Casimir bounds for a Heisenberg magnet on a graph of seven sites and eight bonds

Site i has spin sᵢ and spin vector Sᵢ (ħ = 1). Enclose the lowest eigenvalue E₀ of
  (a) H = S₁·S₂ + S₂·S₃ + S₂·S₄ + S₃·S₄ + S₄·S₅ + S₄·S₆ + S₄·S₇ + S₆·S₇, with spin 1/2 on sites 1, 2 and 4; 5/2 on sites 3, 5, 6 and 7
  (b) H = S₁·S₂ + S₂·S₃ + S₂·S₄ + S₃·S₄ + S₄·S₅ + S₄·S₆ + S₄·S₇ + S₆·S₇, with spin 3/2 on sites 1, 4 and 5; 1 on sites 2 and 3; 2 on sites 6 and 7
  (c) H = 3S₁·S₂ + 3S₂·S₃ + 3S₂·S₄ + 3S₃·S₄ + S₄·S₅ + S₄·S₆ + S₄·S₇ + 2S₆·S₇, with all spins 1/2

Bounds are rounded outwards (lower ones down, upper ones up). Percentages come from the rounded numbers as printed.

(a) Giving each term its own lowest eigenvalue, E₀ ≥ −19. Larger blocks can do better, and the addition of angular momenta solves some of them.

If the spins of two groups of sites add up to p ≥ q, the scalar product of their spin vectors is at least −q(p + 1). Allowing stars (a site with some of its neighbours), write H as the sum of the left sides in
  S₆·S₇ ≥ −(5/2)·(7/2) = −35/4
  S₂·(S₁ + S₃) ≥ −(1/2)·4 = −2
  S₄·(S₂ + S₃ + S₅ + S₆ + S₇) ≥ −(1/2)·(23/2) = −23/4
So E₀ ≥ −33/2 = −16.5.

Over all pairs of a group with total spin S, Σ Sᵢ·Sⱼ = [S(S+1) − Σ sᵢ(sᵢ+1)]/2. Allowing fully connected groups, write H as the sum of the left sides in
  S₂·(S₁ + S₃ + S₄) ≥ −(1/2)·(9/2) = −9/4
  S₄·(S₃ + S₅) ≥ −(1/2)·6 = −3
  S₄·S₆ + S₄·S₇ + S₆·S₇ ≥ (3/4 − 3/4 − 2·(35/4))/2 = −35/4
So E₀ ≥ −14.

For an upper bound, take the state with
  S₃ + S₅ (spin 5) and S₂ + S₄ (spin 1) coupled to spin 4 up, with scalar product −6 and ⟨S₂ᶻ⟩ = ⟨S₄ᶻ⟩ = −2/5, ⟨S₃ᶻ⟩ = ⟨S₅ᶻ⟩ = 12/5
  the singlet S₆·S₇ = −35/4
  S₁ᶻ = 1/2
In a group of sites at its largest spin p, Sᵢ acts as sᵢ/p times the group's spin, and an inner bond gives sᵢsⱼ. The moments follow from a rule: if spins p and q are coupled to total spin S with Sᶻ = S, the first has the mean z component [S(S+1) + p(p+1) − q(q+1)]/(2S + 2). A bond between separate factors of the state gives ⟨Sᵢᶻ⟩⟨Sⱼᶻ⟩. This gives ⟨H⟩ = (1/2)·(−2/5) − 3/2 + 1/4 − 3/2 − 3/2 − 35/4 = −66/5 = −13.2.

Hence −14 ≤ E₀ ≤ −13.2, a gap of 6.1% of the trial energy's depth below the spectrum's mean (at 0). Numerically (uncertified) E₀ ≈ −13.5113, so the lower bound has 61% of the slack.

(b) Term by term, E₀ ≥ −113/4.

Allowing stars, write H as the sum of the left sides in
  S₆·S₇ ≥ −2·3 = −6
  S₂·(S₁ + S₃) ≥ −1·(7/2) = −7/2
  S₄·(S₂ + S₃ + S₅ + S₆ + S₇) ≥ −(3/2)·(17/2) = −51/4
So E₀ ≥ −89/4 = −22.25.

Allowing fully connected groups, write H as the sum of the left sides in
  S₁·S₂ ≥ −1·(5/2) = −5/2
  S₄·S₅ ≥ −(3/2)·(5/2) = −15/4
  S₂·S₃ + S₂·S₄ + S₃·S₄ ≥ (3/4 − 2·2 − 15/4)/2 = −7/2
  S₄·S₆ + S₄·S₇ + S₆·S₇ ≥ (3/4 − 15/4 − 2·6)/2 = −15/2
So E₀ ≥ −69/4 = −17.25.

For an upper bound, take the state with
  S₁ and S₂ coupled to spin 1/2 down, with scalar product −5/2 and ⟨S₁ᶻ⟩ = −5/6, ⟨S₂ᶻ⟩ = 1/3
  S₃ + S₅ (spin 5/2) and S₄ coupled to spin 1 up, with scalar product −21/4 and ⟨S₃ᶻ⟩ = 7/10, ⟨S₄ᶻ⟩ = −3/4, ⟨S₅ᶻ⟩ = 21/20
  the singlet S₆·S₇ = −6
This gives ⟨H⟩ = −5/2 + (1/3)·(7/10) + (1/3)·(−3/4) − 21/10 − 63/20 − 6 = −413/30 ≤ −13.7666.

Hence −17.25 ≤ E₀ ≤ −13.7666, a gap of 25% of the trial energy's depth below the spectrum's mean (at 0). Numerically E₀ ≈ −14.7470, so the lower bound has 72% of the slack.

(c) Term by term, E₀ ≥ −51/4.

Allowing stars, write H as the sum of the left sides in
  2S₃·S₄ ≥ −2·(1/2)·(3/2) = −3/2
  2S₆·S₇ ≥ −3/2
  S₂·(S₁ + S₃) ≥ −(1/2)·2 = −1
  2S₂·(S₁ + S₃ + S₄) ≥ −2·(1/2)·(5/2) = −5/2
  S₄·(S₂ + S₃ + S₅ + S₆ + S₇) ≥ −(1/2)·(7/2) = −7/4
The shared terms add up: 2 + 1 = 3 for S₃·S₄, S₂·S₄; 1 + 2 = 3 for S₁·S₂, S₂·S₃. So E₀ ≥ −33/4 = −8.25.

Allowing fully connected groups, write H as the sum of the left sides in
  2S₁·S₂ ≥ −3/2
  S₆·S₇ ≥ −(1/2)·(3/2) = −3/4
  S₂·(S₁ + S₃ + S₄) ≥ −(1/2)·(5/2) = −5/4
  S₄·(S₃ + S₅) ≥ −1
  2[S₂·S₃ + S₂·S₄ + S₃·S₄] ≥ 2(3/4 − 3·(3/4))/2 = −3/2
  S₄·S₆ + S₄·S₇ + S₆·S₇ ≥ (3/4 − 3·(3/4))/2 = −3/4
Here 2 + 1 = 3 for S₁·S₂; 1 + 1 = 2 for S₆·S₇; 1 + 2 = 3 for S₂·S₃, S₂·S₄, S₃·S₄. So E₀ ≥ −27/4 = −6.75.

For an upper bound, take 4a − b, where a = (1,2)(3,4)(6,7), b = (1,2)(4,5)(6,7) are products of singlets (↑↓ − ↓↑)/√2, with the free spin up. Between two of them, Sᵢ·Sⱼ is −3/4 or 3/4 times the overlap if their bonds link i to j in an odd or even number of steps, and otherwise 0. So
  ⟨a|H|a⟩ = (3/4)(−3 − 3 − 2) = −6
  ⟨a|b⟩ = −1/2, ⟨a|H|b⟩ = (−3/8)(−3 − 3 − 1 − 2) = 27/8
  ⟨b|H|b⟩ = (3/4)(−3 − 1 − 2) = −9/2
and ⟨H⟩ = [16·(−6) − 8·(27/8) − 9/2]/[16 − 8·(−1/2) + 1] = −85/14 ≤ −6.0714.

Hence −6.75 ≤ E₀ ≤ −6.0714, a gap of 11% of the trial energy's depth below the spectrum's mean (at 0). Numerically E₀ ≈ −6.1195, so the lower bound has 93% of the slack.